Free energy of a sixteen-vertex model on the square lattice

Each edge of the infinite square lattice is empty (0) or carries a bond (1). A vertex has Boltzmann weight 1 with one bond; 3 with three bonds or four bonds; and is otherwise forbidden. Bound κ = lim Z^(1/N), where Z sums these weights on a rectangle of N vertices, with the outgoing edges free. The free energy per vertex is −kT ln κ.

Bounds are rounded outwards (lower ones down, upper ones up). Gaps and percentages come from the printed numbers.

Let λₙ and μₙ be the growth factors of Z per row on an open strip and on a cylinder, with rows of n vertices. Building Z column by column instead uses a matrix S that is symmetric, because the weights are mirror symmetric. Rayleigh's principle for S, with half of a strip as trial vector, gives κ^(n−m) ≥ λₙ/λₘ for even m < n, and tr Sⁿ gives κⁿ ≤ μₙ for even n (Calkin–Wilf).

Each growth factor is the top eigenvalue of a transfer matrix T, in which a row stands for the n edges that lead to the next. Rows equivalent under spatial symmetry form one class. Entry (i, j) sums the weights of all rows of class j that can follow one of class i. Rows that are forbidden, or that nothing can follow, are left out.

With no vertices a row is one free edge, so λ₀ = 2.
Strip of 1, on 0, 1: T = [2 4; 4 9], so λ₁ = (11 + √113)/2 ≈ 10.815.
Strip of 2, on 00, 01, 11: T = [2 8 10; 4 19 21; 10 42 45] has the characteristic factor x³ − 66x² − 31x + 34, so λ₂ ≈ 66.459.
Cylinder of 2, joined both ways round, on 00, 01, 11: T = [2 0 10; 0 16 9; 10 18 27] has the characteristic factor x³ − 45x² + 256x + 1060, so μ₂ ≈ 37.396.
Strip of 3, on 000, 001, 010, 011, 101, 111: T = [2 8 4 20 6 28; 4 15 10 49 15 57; 4 20 9 42 28 45; 10 49 21 90 57 99; 6 30 28 114 36 117; 28 114 45 198 117 216] maps (6, 13, 12, 26, 28, 57) to (2448, 5282, 4833, 10528, 11403, 22926), so 22926/57 ≤ λ₃ ≤ 2448/6. Numerically, λ₃ ≈ 403.79.
Cylinder of 3, on 000, 001, 011, 111: T = [0 12 0 28; 4 3 52 27; 0 52 72 63; 28 81 189 108] maps (8, 14, 29, 58) to (1792, 3148, 6470, 13103), so 6470/29 ≤ μ₃ ≤ 13103/58. Numerically, μ₃ ≈ 224.72.
Strip of 4, on 0000, 0001, 0010, 0011, 0101, 0110, 0111, 1001, 1011, 1111: T = [2 8 8 20 12 10 56 10 24 82; 4 19 16 33 27 28 139 21 60 165; 4 16 19 49 43 21 102 12 121 117; 10 33 49 127 96 45 216 27 246 261; 6 27 43 96 118 57 234 33 255 243; 10 56 42 90 114 45 198 82 234 225; 28 139 102 216 234 99 441 165 504 486; 10 42 24 54 66 82 330 45 144 333; 12 60 121 246 255 117 504 72 522 540; 82 330 234 522 486 225 972 333 1080 1053] maps (12, 26, 23, 50, 50, 47, 102, 56, 109, 222) to (29578, 63750, 56727, 123670, 122599, 115101, 250499, 137420, 267254, 545199), so 115101/47 ≤ λ₄ ≤ 123670/50. Numerically, λ₄ ≈ 2455.5.
Cylinder of 4, on 0000, 0001, 0011, 0101, 0111, 1111: T = [2 0 40 12 0 82; 0 32 18 3 160 81; 10 18 145 60 234 171; 6 6 120 100 270 135; 0 160 234 135 585 270; 82 324 684 270 1080 567] maps (13, 23, 46, 44, 91, 187) to (17728, 31403, 63125, 59951, 124109, 256171), so 59951/44 ≤ μ₄ ≤ 63125/46. Numerically, μ₄ ≈ 1367.2.

Each eigenvalue lies between a Rayleigh quotient and the largest ratio (Tv)ᵢ/vᵢ of a positive vector (Collatz–Wielandt), and what follows uses those enclosures unrounded, or the exact values. The table takes the best m, and gives the least gap so far in ln κ over the estimated entropy, Δ ≈ 0.762 per vertex.
n | m | κ ≥ | κ ≤ | gap/Δ | time
1 | 0 | 5.4075 | – | – | <0.01 s
2 | 0 | 5.7644 | 6.1153 | 7.8% | <0.01 s
3 | 2 | 6.0758 | – | 0.85% | <0.01 s
4 | 2 | 6.0784 | 6.0809 | 0.054% | <0.01 s
5 | 4 | 6.08068 | – | 0.0047% | <0.01 s
6 | 4 | 6.080702 | 6.080717 | 0.00032% | <0.01 s
7 | 6 | 6.08071589 | – | 2.4×10⁻⁵% | <0.01 s
8 | 6 | 6.0807159872 | 6.0807160712 | 1.8×10⁻⁶% | <0.01 s
9 | 8 | 6.0807160674 | – | 8.2×10⁻⁸% | <0.01 s

Parity matters here: λ₂/λ₁ = 6.145 exceeds κ and μ₃^(1/3) = 6.0797 is below κ. In ln κ, the row n = 4 lies 0.050% of Δ below the best lower bound and 0.0040% above the best upper one, whereas the naive λ₄^(1/4) = 7.039 lies 19% above the upper.

Altogether 6.0807160674 ≤ κ ≤ 6.0807160712, so 1.80512246328 ≤ ln κ ≤ 1.80512246392. Averaging each vertex weight independently, like Pauling, gives κ ≈ 4 × 19/16 = 4.7500, whose logarithm lies 32% of Δ below the lower bound.